39 particles with the Coulomb repulsion 1/r in a periodic 2D cell

39 identical classical particles lie in a periodic cell of area 39, which is a √3 : 2 rectangle. They and their images interact by v(r) = 1/r, in a uniform neutralizing background. Enclose e₀, the least value of the energy per particle e.

Bounds, including those on the frustration, are rounded outwards (lower ones down, upper ones up) after allowing for numerical error, which can move even a round value. Gaps come from the printed bounds.

The edges are 5.812, 6.711, and the wave exp(2πik·x) with indices (n₁ n₂) has k² = q/135.1, where q = 4n₁² + 3n₂². Take Ewald's split v = s + w with s = erfc(√π r)/r, and let a hat denote the Fourier transform. Then e = b + ½ Σ s(r) + ½ Σ m ŵ(k). The first sum is over a particle's partners and images, averaged over particles, and the second over k ≠ 0, with m = |Σ exp(2πik·x)|²/1521. The constant is b = [−ŝ(0) − w(0)]/2 = −2. Both sums are nonnegative, so e₀ ≥ −2.0001.

A Bravais lattice fits if its reciprocal basis has integer indices with determinant ±39. The best found are:
basis | q | first three r (partners) | ½ Σ s | ½ Σ m ŵ | e, at most
(5 −4) (1 7) | 148, 151 | 1.047 (2), 1.057 (2), 1.125 (2) | 0.020201 | 0.020201 | −1.95959
(3 6) (6 −1) | 144, 147 | 1.032 (2), 1.043 (2), 1.164 (2) | 0.02096 | 0.02096 | −1.95808
(4 5) (3 −6) | 139, 144 | 1.014 (2), 1.032 (2), 1.214 (2) | 0.022161 | 0.022161 | −1.95567
(5 −3) (3 6) | 127, 144 | 0.97 (2), 1.032 (2), 1.385 (2) | 0.0255 | 0.0255 | −1.9490
None of 304 numerical descents beats the first.

Following Delsarte and Yudin, move a function g(x) = Σ g_k cos(2πk·x)/39 from the first sum to the second. Both stay nonnegative if g lies below s summed over images and g_k ≥ −ŵ(k), and the bound rises by [g₀ − g(0)]/2. Linear programs find g, and Taylor bounds on boxes prove the inequality. Gaps are relative to the 0.0404 between b and the upper bound. Unused waves have g_k = 0, so their ½ Σ m ŵ is dropped, which is listed for the best trial on the same scale. The relaxed (dual) optimum can give an unused wave an impossible m ≤ −0.002, and the first with k² < 5.5 is named.
q up to | waves | lower bound | gap | dropped | violated | seconds
43 | 40 | −1.9966 | 92% | 50% | m(3 2) = −0.55 | 0.2
84 | 78 | −1.9854 | 64% | 50% | m(2 5) = −0.39 | 0.2
151 | 142 | −1.9777 | 45% | 11% | m(1 8) = −0.012 | 0.7
300 | 268 | −1.96052 | 2.3% | under 0.1% | m(7 6) = −0.26 | 0.95
448 | 416 | −1.96003 | 1.1% | under 0.1% | m(0 13) = −0.019 | 1.5
679 | 612 | −1.96000 | 1.0% | under 0.1% | m(8 12) = −0.099 | 2.8
So −1.96000 ≤ e₀ ≤ −1.95959.

Some waves of the best certificate, with m averaged over those related by symmetry (uncertified; 0 means zero within the solvers' tolerance):
indices | number | q | k | ŵ | ŵ + g_k | m, relaxed | m, trial
(0 1) | 2 | 3 | 0.149 | 4.76 | 4.80 | 0 | 0
(1 0) | 2 | 4 | 0.172 | 3.87 | 3.91 | 0 | 0
(1 1) | 4 | 7 | 0.228 | 2.50 | 2.53 | 0 | 0
(1 6) | 4 | 112 | 0.911 | 0.0247 | 0.00821 | 0 | 0
(4 4) | 4 | 112 | 0.911 | 0.0247 | 0.00812 | 0 | 0
(2 6) | 4 | 124 | 0.958 | 0.0170 | 0.0034 | 0 | 0
(5 3) | 4 | 127 | 0.970 | 0.0156 | 0.0027 | 0 | 0
(4 5) | 4 | 139 | 1.014 | 0.0108 | 0.00012 | 0 | 0
(3 6) | 4 | 144 | 1.032 | 0.00935 | 0 | 0.042 | 0
(6 0) | 2 | 144 | 1.032 | 0.00935 | 0 | 0.027 | 0
(0 7) | 2 | 147 | 1.043 | 0.00856 | 0 | 0.054 | 0
(6 1) | 4 | 147 | 1.043 | 0.00856 | 0 | 0.077 | 0
(5 4) | 4 | 148 | 1.047 | 0.00831 | 0 | 0.29 | 0.50
(1 7) | 4 | 151 | 1.057 | 0.00761 | 0 | 0.33 | 0.50
(6 2) | 4 | 156 | 1.075 | 0.00658 | 0 | 0.22 | 0
(2 7) | 4 | 163 | 1.098 | 0.00537 | 0 | 0.13 | 0
(6 3) | 4 | 171 | 1.125 | 0.00427 | 0 | 0.14 | 0.50
(4 6) | 4 | 172 | 1.128 | 0.00415 | 0 | 0.10 | 0
(5 5) | 4 | 175 | 1.138 | 0.00381 | 0 | 0.15 | 0
(3 7) | 4 | 183 | 1.164 | 0.00303 | 0.00062 | 0 | 0
Over all waves, and from unrounded values, the trial's ½ Σ (ŵ + g_k) m is under 1% of the gap, and its pairs' s − g is the rest.

The infinite triangular crystal has e = −1.960516. This cell provably frustrates it, by between 0.00051 and 0.00093 per particle.